Onsager's bound for 60 ions in a round harmonic trap

60 classical point ions move in three dimensions: 2 of kind A (charge q = 1, stiffness s = 1), 50 of kind B (charge q = 1, stiffness s = 4) and 8 of kind C (charge q = 1, stiffness s = 6). A pair at distance r has the energy qq′/r, and the trap gives each particle qsρ²/2, where ρ is its distance from the centre. Enclose the lowest energy E₀.

Bounds are rounded outwards (lower ones down, upper ones up). Percentage gaps come from the printed bounds.

Onsager's idea is to smear each charge over a ball of radius a. By Newton's theorem that can only lower the repulsions, and it adds the self-energy 3q²/(5a). The result is a charged fluid, whose energy is convex in its density, so it can't lie below the fluid's equilibrium.

The fluid. A layer that encloses the charge y balances at ρ³ = y/s, and adds (3/2)(sy²)^(1/3) per unit charge, whose integral is 0.9(sy⁵)^(1/3). Stiffer kinds lie inside, with empty gaps between them.
kind | y | ρ | energy
C | 0 to 8 | 0 to 1.101 | 52.333
B | 8 to 58 | 1.26 to 2.438 | 1195.866
A | 58 to 60 | 3.871 to 3.915 | 45.466
The total is 1293.665.

Smearing also raises a particle's trap energy by (3/10)qsa². The two costs are least at a³ = q/s, when the ball has the fluid's density, and then total 0.9q²/a. The table uses the unrounded a.
kind | a | cost each | cost in all
A | 1 | 0.9 | 1.800
B | 0.63 | 1.42866 | 71.433
C | 0.5503 | 1.63541 | 13.083
Subtracting 86.316 gives E₀ ≥ 1207.34.

The best of 300 numerical descents gives 1207.34 ≤ E₀ ≤ 1210.89. Its particles lie at these ρ:
kind | fluid | crystal | 2a | median distance to the nearest particle of any kind
A | 3.87–3.91 | 2 at 3.86 | 2.00 | 2.02
B | 1.26–2.44 | 2 at 1.25–1.26, 48 at 1.84–2.06 | 1.26 | 1.00
C | 0.00–1.10 | 8 at 0.75–0.77 | 1.10 | 0.91

Overlapping balls account for 10.3% of the gap (uncertified, from unrounded values): 138 BB pairs within 1.26, the closest at 0.97 (9.4%); 8 BC pairs within 1.18, the closest at 1.08 (under 0.1%) and 16 CC pairs within 1.10, the closest at 0.91 (0.9%). The rest is the smeared crystal's energy above the fluid's. Relative to the correlation energy, 82.78, by which the crystal undercuts the 1293.665 of the fluid, the gap is 4.3%. Other shapes, each at its best size, do no better:
smearing | lower bound | gap
hollow spheres | 1203.03 | 9.5%
Gaussian clouds | 1204.42 | 7.8%
balls of one radius, 0.621 | 1206.77 | 5.0%

By the virial theorem the trap holds a third of E₀, so in any ground state its energy is between 402.44 and 403.63.